Certifying the spin gap of a ring of 9 sites with bonds to first and second neighbours in the Hubbard model

The nine sites have one orbital each, and the 18 bonds are 1–2–…–9, 1–3, 1–8, 1–9, 2–4, 2–9, 3–5, 4–6, 5–7, 6–8 and 7–9. The Hamiltonian is H = −t Σ hᵢⱼ + U Σ nᵢ↑nᵢ↓, where hᵢⱼ = Σσ (c†ᵢσ cⱼσ + h.c.) hops along a bond. Here t = −1 and U = 4, so energies are in units of |t|.

For seven electrons in this finite lattice model, E(S) is the lowest energy with total spin S. Which spin lies lowest, and by how much?

Bounds are rounded outwards (lower ones down, upper ones up). Gaps and percentages come from the rounded numbers.

The one-electron levels are −2 (twice), −1.532 (twice), −0.347 (twice), 1.879 (twice) and 4, so seven free electrons leave an open shell, with three in the two orbitals at −1.532.

S | multiplets | free electrons | E(S) ≤ (numerical eigenvector)
1/2 | 6,048 | −12.60 | −8.980
3/2 | 3,780 | −11.41 | −8.627
5/2 | 720 | −9.76 | −7.855
7/2 | 36 | −5.88 | −5.879

The trial states suggest Δ = E(3/2) − E(1/2) ≈ 0.353, but a positive lower bound on Δ needs a lower bound on E(3/2) above −8.980. We minimize ⟨H⟩ over moments for which ⟨A†B⟩ is a positive semidefinite matrix, and verify the dual solution in interval arithmetic. The sector enters as ⟨A†Z⟩ = 0 for Z = Σnᵢ − 7 and the total Sᶻ − S and S⁺, which annihilate a multiplet's top state. Moments are averaged over the 18 permutations of the sites that preserve H. Rung 0 draws A and B from 1, cᵢσ, nᵢ, nᵢ↑nᵢ↓, cᵢ↑cᵢ↓ and the spins Sᵢ, and each later rung adds a family, all together with adjoints, spin-rotated images and i ↔ j.

rung | added | moments | seconds | E(1/2) ≥ | E(3/2) ≥ | Δ ≥ | Δ ≤
0 | – | 43 and 43 | 0.06 | −12.597 | −11.412 | −2.432 | 3.970
1 | nᵢ↓cᵢ↑ on the 9 sites | 59 and 59 | 0.08 | −10.516 | −9.882 | −0.902 | 1.889
2 | Sᶻᵢcⱼ↑ + S⁻ᵢcⱼ↓ on the 18 bonds | 197 and 197 | 0.4 | −9.663 | −9.219 | −0.239 | 1.036
3 | Sᶻᵢcₖ↑ + S⁻ᵢcₖ↓ on the 18 pairs i, k two bonds apart | 443 and 443 | 2.2 | −9.493 | −9.057 | −0.077 | 0.866
4 | nᵢcⱼ↑ on the 18 bonds | 726 and 726 | 9.0 | −9.452 | −8.993 | −0.013 | 0.825
5 | c†ⱼ↓cᵢ↑cᵢ↓ on the 18 bonds | 1099 and 1099 | 14 | −9.381 | −8.942 | 0.038 | 0.754
6 | c†c and cc on all 36 pairs (the D, Q and G conditions) | 1285 and 1285 | 24 | −9.335 | −8.851 | 0.129 | 0.708

Rung 5 is the first to prove Δ > 0, and the last bracket is 164% as wide as the expected gap. For the other spins, rung 1 without the condition on S⁺ gives E(S) ≥ −8.584 for all S ≥ 5/2. So the ground state is a doublet, and these bounds put every other spin at least 0.129 higher. The differences of each rung's two lower bounds, 0.634, 0.444, 0.436, 0.459, 0.439 and 0.484 from rung 1 on, are only estimates. At rung 6, a rotation-invariant mixture with only ⟨S²⟩ ≥ 15/4 has 580 moments and gives E(3/2) ≥ −9.170, a loss of 0.319. Keeping Sᶻ = 3/2 but dropping the condition on S⁺ gives −8.853, a loss of 0.002.

Some uncertified moments at rung 6, beside the symmetry-averaged trial states', are:

moment | S = 1/2, optimum | S = 1/2, trial | S = 3/2, optimum | S = 3/2, trial
⟨Sᶻ₁⟩ | 0.056 | 0.056 | 0.167 | 0.167
⟨h₁₂⟩ | −0.392 | −0.352 | −0.501 | −0.496
⟨h₁₃⟩ | −0.817 | −0.886 | −0.621 | −0.631
electrons per orbital at −2.000 | 1.715 | 1.793 | 1.624 | 1.616
electrons per orbital at −1.532 | 1.356 | 1.388 | 1.160 | 1.182
electrons per orbital at −0.347 | 0.347 | 0.227 | 0.626 | 0.618
electrons per orbital at 1.879 | 0.066 | 0.071 | 0.076 | 0.071
electrons per orbital at 4.000 | 0.033 | 0.043 | 0.025 | 0.026

For other values of U the first rungs give these lower bounds on Δ.

U | E(1/2) ≤ | E(3/2) ≤ | difference | rung 1 | rung 2 | rung 3 | rung 4 | rung 5 | rung 6
−8 | −29.784 | −24.209 | 5.575 | 3.956 | 4.195 | 4.429 | 4.698 | 4.986 | 5.067
−2 | −15.735 | −14.005 | 1.730 | 1.098 | 1.202 | 1.293 | 1.461 | 1.559 | 1.648
1 | −11.379 | −10.413 | 0.966 | 0.623 | 0.776 | 0.837 | 0.870 | 0.889 | 0.947
2 | −10.385 | −9.642 | 0.743 | 0.033 | 0.354 | 0.478 | 0.527 | 0.560 | 0.667
8 | −7.607 | −7.661 | −0.054 | −1.835 | −0.781 | −0.640 | −0.566 | −0.522 | −0.474
16 | −7.053 | −7.006 | 0.047 | −2.049 | −0.767 | −0.656 | −0.587 | −0.553 | −0.513